Inner projections for two charged anyons with statistics parameter 1/2 in a trap, with truncated Coulomb repulsion

Two anyons in a plane gain the phase exp(iπα), α = 1/2, on exchange, and their wavefunction vanishes at contact. They have H = ½(p₁² + p₂² + r₁² + r₂²) + V in oscillator units, with V = 5/(2 + r) at distance r. E is the lowest level with relative angular momentum α and an unexcited centre of mass.

Bounds are rounded outwards (lower ones down, upper ones up). Gaps come from the printed numbers.

Write the state as f(r) times the free r^(1/2) exp(−r²/4). On f, H = 5/2 + K + V, and means ⟨…⟩ have the weight r² exp(−r²/2). Here Krᵏ = k rᵏ − k(k + 1) rᵏ⁻², so Kr² = −6 + 2r² and Kr³ = −12r + 3r³. Its levels are 0, 2, 4, … ⟨Krᵏ⟩ = 0 and ⟨r⟩ = μ = 2√(2/π) ≈ 1.595769 give ⟨r²⟩ = 3, ⟨r³⟩ = 4μ, ⟨r⁴⟩ = 15, ⟨r⁵⟩ = 24μ, ⟨r⁶⟩ = 105 and ⟨r⁷⟩ = 192μ.

Schwarz's inequality gives V ≥ |g⟩⟨g|/⟨g²/V⟩ for any g. Choosing g = (K − ε)f makes this weaker repulsion solvable: it lifts as many of K's levels above ε as the quadratic form G = ⟨fg⟩ + ⟨g²/V⟩ has negative directions. Try f = 1, with Kf = 0 and 1/V = (2 + r)/5:
⟨(2 + r)f²⟩ = ⟨2 + r⟩ = 2 + μ.
So G ≈ 0.71915ε² − ε, negative from 0 to 1.391. Hence E − 5/2 ≥ 1.390.

At ε = 1.406, one level must be lifted:
f = 1 + 0.1r² − 0.013r³
g = −2.006 + 0.156r + 0.0594r² − 0.020722r³
⟨fg⟩ ≈ ⟨−2.006 + 0.156r − 0.1412r² + 0.020956r³ + 0.003912r⁴ − 0.0028444r⁵ + 0.000269386r⁶⟩ ≈ −2.06887
⟨g²/V⟩ ≈ ⟨1.60961 + 0.554458r − 0.210765r² − 0.00212757r³ + 0.0191591r⁴ − 0.00157209r⁵ − 0.000320594r⁶ + 0.0000858803r⁷⟩ ≈ 2.06835.
G ≈ −0.00052 < 0, so E − 5/2 ≥ 1.406. Bazley's projection on 1, 2, 4, 8 and 16 of K's eigenfunctions gives 1.390, 1.4034, 1.40626, 1.40690 and 1.407034.

Building f from the first n of 1, r², r³, …, with Rayleigh–Ritz in the same, encloses E − 5/2. Gaps are relative to V's shift of this level, about 1.41.
n | lower | upper | gap | time
2 | 1.4034 | 1.4086 | 0.37% | 8 ms
3 | 1.40641 | 1.40721 | 0.057% | 10 ms
4 | 1.40694 | 1.40709 | 0.011% | 10 ms
6 | 1.4070617 | 1.4070660 | 0.00030% | 30 ms
8 | 1.40706557 | 1.40706572 | 1.1×10⁻⁵% | 40 ms
12 | 1.40706570493 | 1.40706570510 | 1.2×10⁻⁸% | 70 ms
So 3.90706570493 ≤ E ≤ 3.90706570510.